Chiral XY chain in the potential 0.6(1 − cos x) + 0.8(1 − cos 2x)

An infinite classical chain has planar spins at angles xᵢ, and H = Σ [W(xᵢ₊₁ − xᵢ) + V(xᵢ)], with W(d) = 1 − cos(d − a) and V(x) = 0.6(1 − cos x) + 0.8(1 − cos 2x). Bound the least energy per site, E₀, over all configurations and mean twists, for a = 40°, 60°, 85°, 125°, 145° and 155°.

Bounds are rounded outwards (lower ones down, upper ones up) after allowing for numerical error, so even a round value can move by one in the last place. Gaps come from the printed bounds.

Give the link from x to y the energy W(y − x) + (V(x) + V(y))/2 + u(y) − u(x). For any bounded u the last two terms telescope, so the cheapest link bounds E₀ from below. The symmetry (x, y) → (−y, −x) allows an odd u, so take u = Σ bₘ sin mx, with m = 1 to n. A linear program chooses the bₘ, and interval arithmetic on a refined grid, with a bound on the curvature between its points, proves each minimum. By periodicity only |y − x − a| ≤ π matters.

For a = 40°, the trial state, from a search of periodic ones, has every x = 0°. It gives E₀ ≤ 0.23396, while states with mean steps of 51.4° and 60° lie 270% and 315% higher (such comparisons use unrounded energies, and omit rivals with periods over 7 sites, which can lie closer or slightly lower). With u = 0 a cheapest link runs from about −10° to 10°, and changes sin x by 0.35, which a chain cannot do on average. Percentages are relative to the upper bound.

n | bₘ | lower bound | gap
0 | – | 0.117 | 50%
1 | 0.65 | 0.23394 | 0.0085%

For a = 60°, the trial state has every x = 0°. It gives E₀ ≤ 0.50001, while states with mean steps of 51.4° and 60° lie 78% and 80% higher. With u = 0 a cheapest link runs from about −15° to 15°, and changes sin x by 0.52.

n | bₘ | lower bound | gap
0 | – | 0.261 | 48%
1 | 0.87 | 0.49999 | 0.0040%

For a = 85°, the trial state has every x = 0°. It gives E₀ ≤ 0.91285, while states with mean steps of 60° and 51.4° lie 9.3% and 11% higher. With u = 0 a cheapest link runs from about −22° to 22°, and changes sin x by 0.75.

n | bₘ | lower bound | gap
0 | – | 0.513 | 44%
1 | 0.67 | 0.8631 | 5.4%
2 | 0.63, 0.08 | 0.8931 | 2.2%
3 | 0.5664, 0.0580, 0.1026 | 0.91282 | 0.0033%

For a = 125°, the trial state takes x = 24.8°, 180°, 335.2° and repeats 360° further on, a mean step of 120°. It gives E₀ ≤ 0.96436, while states with mean steps of 144° and 154.3° lie 2.0% and 3.3% higher. With u = 0 a cheapest link runs from about 12° to 161°, and changes sin x by 0.12.

n | bₘ | lower bound | gap
0 | – | 0.795 | 18%
1 | 0.1 | 0.800 | 17%
2 | 0.242, −0.208 | 0.9379 | 2.7%
3 | 0.459, −0.206, −0.101 | 0.9518 | 1.3%
5 | not listed | 0.96425 | 0.011%

For a = 145°, the trial state takes x = 0°, 180° and repeats 360° further on, a mean step of 180°. It gives E₀ ≤ 0.78085, while states with mean steps of 154.3° and 144° lie 11% and 16% higher. With u = 0 a cheapest link runs from about 8° to 168°, and changes sin x by 0.069.

n | bₘ | lower bound | gap
0 | – | 0.680 | 13%
1 | 0.05 | 0.6822 | 13%
2 | 0, −0.3 | 0.78062 | 0.029%

For a = 155°, the trial state takes x = 0°, 180° and repeats 360° further on, a mean step of 180°. It gives E₀ ≤ 0.69370, while states with mean steps of 154.3° and 144° lie 20% and 28% higher. With u = 0 a cheapest link runs from about 6° to 172°.

n | bₘ | lower bound | gap
0 | – | 0.6412 | 7.6%
1 | 0.04 | 0.6421 | 7.4%
2 | 0, −0.2 | 0.69353 | 0.025%

The lower bounds took 4 s.